A local energy with a node for a well between two plateaus

(a) A particle on the line has H = −d²/dx² + V with V = 8 tanh⁴x + 2 tanh x (ħ²/2m = 1). E₀ < E₁ < … are its levels. Bound the excited level E₁.
(b) As in (a), with V = 8 tanh⁴x + 4 tanh x.

Bounds are rounded outwards (lower ones down, upper ones up). Gaps and percentages come from the rounded numbers as printed.

(a) Put t = tanh x ∈ (−1, 1), so that t′ = 1 − t² and V = 8t⁴ + 2t, which tends to 6 on the left and 10 on the right.

Let ξ = P exp(−∫W dx) have one node. States that vanish at ξ's node form a subspace of codimension one, on which Barta's argument works on each side, so E₁ ≥ inf U with U = Hξ/ξ = V + W′ − W² + (2WP′ − P″)/P. W is chosen to cancel the pole, and primes mean d/dx.

Take P = t + 1/4 and W = 3t/2 + 5/8. Then
  2WP′ − P″ = −5t³ − 5t²/4 + 5t + 5/4 = (5 − 5t²)(t + 1/4)
  V + W′ − W² = 8t⁴ − 15t²/4 + t/8 + 71/64
  U = 8t⁴ − 35t²/4 + t/8 + 391/64
  U − 18/5 = 8t⁴ − 35t²/4 + t/8 + 803/320 = 8(t² − 11/20)² + (1/20)(t + 5/4)² + 9/800 ≥ 0
so E₁ ≥ 18/5 = 3.6.

Upper bound. The eigenvalues of H on any two-dimensional subspace, its Ritz values, lie above E₀ and E₁ in turn. Take φ = e^(−x/2) (sech x)^(3/2) and the orthogonal χ = (t + 1/3)φ. Matrix elements are taken as (g, Hh) = ∫(g′h′ + Vgh). Averaging over the normalized φ², (n + 3)⟨tⁿ⁺¹⟩ = n⟨tⁿ⁻¹⟩ − ⟨tⁿ⟩, so ⟨t⟩ = −1/3, ⟨t²⟩ = 1/3, ⟨t³⟩ = −1/5, ⟨t⁴⟩ = 1/5, ⟨t⁵⟩ = −1/7 and ⟨t⁶⟩ = 1/7. Then
  (φ, Hφ) = ⟨8t⁴ + 9t²/4 + 7t/2 + 1/4⟩ = 8/5 + 3/4 − 7/6 + 1/4 = 43/30
  (φ, Hχ) = ⟨8t⁵ + 8t⁴/3 + 15t³/4 + 19t²/4 − t/12 − 5/12⟩ = −8/7 + 8/15 − 3/4 + 19/12 + 1/36 − 5/12 = −52/315
  (χ, Hχ) = ⟨8t⁶ + 16t⁵/3 + 257t⁴/36 + 7t³ − 11t²/6 − 13t/9 + 25/36⟩ = 8/7 − 16/21 + 257/180 − 7/5 − 11/18 + 13/27 + 25/36 = 184/189
  ‖χ‖² = ⟨t² + 2t/3 + 1/9⟩ = 1/3 − 2/9 + 1/9 = 2/9
The Ritz values solve (E − 43/30)(E − 92/21) = 1352/11025, so E₀ ≤ 407/140 − √((619/420)² + 1352/11025) < 1.393 and E₁ ≤ 407/140 + √((619/420)² + 1352/11025) < 4.422.

So 3.600 ≤ E₁ ≤ 4.422, a gap of 26% of the spacing E₁ − E₀ (3.17). Numerically (uncertified) E₁ ≈ 4.3904. On the same scale the lower bound misses it by 25%, and the upper by 1.0%.

(b) Put t = tanh x ∈ (−1, 1), so that t′ = 1 − t² and V = 8t⁴ + 4t, which tends to 4 on the left and 12 on the right.

Take P = t + 1/3 and W = 2t + 1. Then
  2WP′ − P″ = −6t³ − 2t² + 6t + 2 = (6 − 6t²)(t + 1/3)
  V + W′ − W² = 8t⁴ − 6t² + 1
  U = 8t⁴ − 12t² + 7
  U − 5/2 = 8t⁴ − 12t² + 9/2 = 8(t² − 3/4)² ≥ 0
so E₁ ≥ 5/2 = 2.5.

Take P = t + 1/2 and W = t³ + 17t/20 + 21/20. Then
  2WP′ − P″ = −2t⁵ − 17t³/10 − 21t²/10 + 37t/10 + 21/10 = (−2t⁴ + t³ − 11t²/5 − t + 21/5)(t + 1/2)
  V + W′ − W² = −t⁶ + 33t⁴/10 − 21t³/10 + 571t²/400 + 443t/200 − 101/400
  U = −t⁶ + 13t⁴/10 − 11t³/10 − 309t²/400 + 243t/200 + 1579/400
  U − 131/40 = (t + 2/3)²[(1 − t)[(t + 1)[(t − 2/3)² + 53/90] + 17/54] + 2971/32400] + (449t/16200 + 9497/291600) ≥ 0
so E₁ ≥ 131/40 = 3.275.

Upper bound. Take φ = e^(−5x/4) (sech x)^(7/4) and the orthogonal χ = (t + 5/7)φ. Averaging over the normalized φ², (n + 7/2)⟨tⁿ⁺¹⟩ = n⟨tⁿ⁻¹⟩ − (5/2)⟨tⁿ⟩, so ⟨t⟩ = −5/7, ⟨t²⟩ = 13/21, ⟨t³⟩ = −125/231, ⟨t⁴⟩ = 1483/3003, ⟨t⁵⟩ = −1361/3003 and ⟨t⁶⟩ = 21635/51051. Then
  (φ, Hφ) = ⟨8t⁴ + 49t²/16 + 67t/8 + 25/16⟩ = 11864/3003 + 91/48 − 335/56 + 25/16 = 4285/3003
  (φ, Hχ) = ⟨8t⁵ + 40t⁴/7 + 77t³/16 + 189t²/16 + 649t/112 − 15/112⟩ = −10888/3003 + 59320/21021 − 125/48 + 117/16 − 3245/784 − 15/112 = −704/1911
  (χ, Hχ) = ⟨8t⁶ + 80t⁵/7 + 9129t⁴/784 + 71t³/4 + 91t²/8 + 295t/196 + 9/784⟩ = 173080/51051 − 108880/21021 + 4512769/784784 − 8875/924 + 169/24 − 1475/1372 + 9/784 = 64304/192423
  ‖χ‖² = ⟨t² + 10t/7 + 25/49⟩ = 13/21 − 50/49 + 25/49 = 16/147
The Ritz values solve (E − 4285/3003)(E − 4019/1309) = 30976/24843, so E₀ ≤ 16399/7293 − √((41948/51051)² + 30976/24843) < 0.863 and E₁ ≤ 16399/7293 + √((41948/51051)² + 30976/24843) < 3.635.

So 3.275 ≤ E₁ ≤ 3.635, a gap of 12% of the spacing E₁ − E₀ (3.06). Numerically (uncertified) E₁ ≈ 3.5906. On the same scale the lower bounds 2.500 and 3.275 miss it by 36% and 10%, and the upper by 1.5%.